Two-electron density-matrix bounds for HBeOH with Be–O at 2.4 Å, (10e, 10o)

The model geometry is linear, with these bond lengths in Å: Be–O 1.39; Be–H1 1.33; O–H2 0.95. From there Be–O is set to 2.4 Å, the pieces moving rigidly. H is the Coulomb Hamiltonian of 10 electrons in the 10 natural orbitals of a ¹B₁ CASSCF/STO-3G solution, with 2 inner orbitals (2 a₁) kept full. This finite model is defined by its integrals in double precision, and its lower bounds say nothing about the continuum.

Orbitals (C2v labels; main atomic weights):
1 (b₂): O 2pπ
2 (a₁): O 2sσ
3 (a₁): σ(O–H2); O 2p 64%, H2 1s 34%
4 (a₁): σ(Be–H1); H1 1s 64%, Be 2s 30%
5 (b₁): O 2pπ
6 (a₁): σ on Be; Be 2s 58%, Be 2p 24%
7 (a₁): σ*(O–H2); H2 1s 59%, O 2p 31%
8 (a₁): σ*(Be–H1); Be 2p 69%, H1 1s 22%
9 (b₁), 10 (b₂): Be 2pπ

The determinant Φ with occupations |2222200000⟩ lies at −89.0132 hartree. E is H's lowest singlet eigenvalue, in millihartree (mEh) from there, and −E will be called the correlation energy. How closely does each positivity condition bound E, and what does it forbid?

Energy bounds are rounded outwards (lower ones down, upper ones up). The gaps and percentages that follow come from the printed numbers.

⟨H⟩ is linear in the one- and two-electron density matrices (the moments), so its minimum under conditions that every state obeys is a lower bound, here certified in interval arithmetic. The minimizing moments are called the optimum. With annihilators a, occupations n = a†a and their total N, ⟨B†B⟩ ≥ 0 for any linear combination B of monomials aa (D), a†a† (Q) or a†a (G). For aaa (T1) or a†aa (T2), the three-electron terms cancel in ⟨B†B + BB†⟩ ≥ 0. The moments are spin-invariant, and obey the sum rules ⟨X(N − 10)⟩ = ⟨XS_z⟩ = 0 for X = 1 or a†a. So the 10 electrons form 15 singlet and 30 triplet pairs, as do the 10 holes. The 890 distinct moments fill blocks of these sizes.
operators | A₁ | A₂ | B₁ | B₂
D, Q, spin 0 | 27 | 4 | 12 | 12
D, Q, spin 1 | 17 | 4 | 12 | 12
G, spin 0 | 44 | 8 | 24 | 24
G, spin 1 | 44 | 8 | 24 | 24
T1, spin 1/2 | 118 | 48 | 82 | 82
T1, spin 3/2 | 32 | 24 | 32 | 32
T2, spin 1/2 | 360 | 144 | 248 | 248
T2, spin 3/2 | 150 | 72 | 114 | 114

Full CI (4,816 ¹B₁ functions) gives a state Ψ with the leading weights |2222110000⟩ 0.953, |2202112000⟩ 0.011, |2221100020⟩ 0.0067, |2221100002⟩ 0.0066, |2220110200⟩ 0.0058, |2221110100⟩ 0.0028 and occupations 1.999, 1.998, 1.974, 1.957, 1.000, 0.986, 0.028, 0.021, 0.019, 0.018. By symmetry Φ has no weight in it, so the correlation energy here includes a change of configuration. Another singlet has practically the same energy, so an optimum may resemble a mixture of states more than Ψ. Ψ proves E ≤ −307.051 and is numerically exact, so a lower bound's gap to that is its own slack.

In the ladder, Pauli caps each spin orbital at one electron. An eigenvalue is the least value of a condition's mean square over B with coefficients of norm 1, and the last column has those below −10⁻⁵ of the next two conditions, at each optimum.
conditions | E ≥ | gap | gap over −E | seconds | eigenvalues
D | −9857 | 9549.949 | 3110% | 0.3 | Q −4.0, G −20
D+Pauli | −6461 | 6153.949 | 2004% | 0.3 | Q −1.0, G −6.5
DQ | −3452 | 3144.949 | 1024% | 0.3 | G −4.0, T1 −0.50
DG | −390.2 | 83.149 | 27% | 0.4 | Q −0.35, T1 −0.34
DQG | −322.28 | 15.229 | 5.0% | 0.5 | T1 −0.0076, T2 −0.017
DQG+T1 | −317.08 | 10.029 | 3.3% | 1.1 | T2 −0.0095
DQG+T2 | −307.891 | 0.840 | 0.27% | 9.1 | T1 −0.00007
DQG+T1+T2 | −307.886 | 0.835 | 0.27% | 11 | –

D alone lets orbital 4 [σ(Be–H1)] hold 4.80 electrons, and Pauli closes 36% of the D gap.

The D+Pauli optimum violates Q, for example on orbital 4 [σ(Be–H1)]. For B = a†₄↑a†₄↓, B†B = (1−n₄↑)(1−n₄↓) = 1 − n₄↑ − n₄↓ + n₄↑n₄↓ has the mean 0.013 in Ψ, but −0.966 in that optimum. In all, Q closes 49% of the D+Pauli gap. Imposing this inequality alone gives E ≥ −6043, or 14% of the gain from Q.

The DQ optimum violates G, for example on orbitals 5 [O 2pπ] and 9 [Be 2pπ]. For B = a†₅↑a₉↓, B†B = (1−n₅↑)n₉↓ = n₉↓ − n₅↑n₉↓ has the mean 0.005 in Ψ, but −1.551 in that optimum. In all, G closes 99.5% of the DQ gap. Imposing this inequality alone gives E ≥ −3443, or 0.3% of the gain from G. All of G on these 2 orbitals gives E ≥ −3436, or 0.5% of that gain.

The DG optimum violates Q, for example on orbital 5 [O 2pπ]. For B = a†₅↑a†₅↓, B†B = (1−n₅↑)(1−n₅↓) = 1 − n₅↑ − n₅↓ + n₅↑n₅↓ has the rounded mean 0.000 in Ψ, but −0.096 in that optimum. In all, Q closes 82% of the DG gap. Imposing this inequality alone gives E ≥ −387.6, or 3.8% of the gain from Q.

The DQG optimum violates T1, for example on orbitals 3 [σ(O–H2)], 6 [σ on Be] and 7 [σ*(O–H2)]. For B = a₇↑a₆↑a₃↑ (braces are anticommutators), {B†, B} = n₃↑n₆↑n₇↑ + (1−n₃↑)(1−n₆↑)(1−n₇↑) = 1 − n₃↑ − n₆↑ − n₇↑ + n₃↑n₆↑ + n₃↑n₇↑ + n₆↑n₇↑ has the mean 0.001 in Ψ, but −0.004 in that optimum. In all, T1 closes 34% of the DQG gap. Imposing this inequality alone gives E ≥ −322.05, or 4.4% of the gain from T1. All of T1 on these 3 orbitals gives E ≥ −322.00, or 5.4% of that gain.

The DQG optimum violates T2, for example on orbitals 5 [O 2pπ] and 9 [Be 2pπ]. For B = a†₉↓a₉↑a₅↑, {B†, B} = n₅↑n₉↑(1−n₉↓) + (1−n₅↑)(1−n₉↑)n₉↓ = n₉↓ + n₅↑n₉↑ − n₅↑n₉↓ − n₉↑n₉↓ has the rounded mean 0.000 in Ψ, but −0.006 in that optimum. In all, T2 closes 94% of the DQG gap. Imposing this inequality alone gives E ≥ −322.02, or 1.8% of the gain from T2. All of T2 on these 2 orbitals gives E ≥ −322.02, or 1.8% of that gain.

T2 closes 92% of the DQG+T1 gap. Its eigenvalue −0.0095 at that optimum belongs to B = 0.45 n₄↓a₄↑ + 0.34 a†₄↓a₆↓a₄↑ + 0.27 n₄↓a₆↑ − 0.23 n₄↓a₈↑ − 0.22 n₈↓a₄↑ + …

The optima's moments, here and above, are uncertified. In this selection, n with no arrow counts both spins, and S is an orbital's spin.
rounded mean of | Ψ | DQG+T1+T2 | DQG+T1 | DQG | DQ
n₁ | 1.999 | 1.501 | 1.511 | 1.521 | 1.000
n₂ | 1.998 | 1.998 | 1.993 | 1.989 | 1.000
n₃ | 1.974 | 1.973 | 1.964 | 1.959 | 1.000
n₄ | 1.957 | 1.956 | 1.951 | 1.949 | 1.000
n₅ | 1.000 | 1.500 | 1.508 | 1.517 | 1.000
n₆ | 0.986 | 0.979 | 0.932 | 0.900 | 1.000
n₇ | 0.028 | 0.029 | 0.033 | 0.034 | 1.000
n₈ | 0.021 | 0.021 | 0.024 | 0.026 | 1.000
n₉ | 0.019 | 0.022 | 0.043 | 0.054 | 1.000
n₁₀ | 0.018 | 0.021 | 0.041 | 0.051 | 1.000
a†₇↑a†₇↓a₃↓a₃↑ | −0.104 | −0.103 | −0.105 | −0.109 | 0.009
a†₈↑a†₈↓a₄↓a₄↑ | −0.076 | −0.076 | −0.084 | −0.087 | −0.004
a†₉↑a†₉↓a₄↓a₄↑ | −0.044 | −0.045 | −0.062 | −0.067 | −0.007
S₅·S₆ | −0.730 | −0.362 | −0.340 | −0.324 | −0.010
S₄·S₅ | −0.013 | −0.007 | −0.004 | −0.004 | −0.182

So −307.886 ≤ E ≤ −307.051.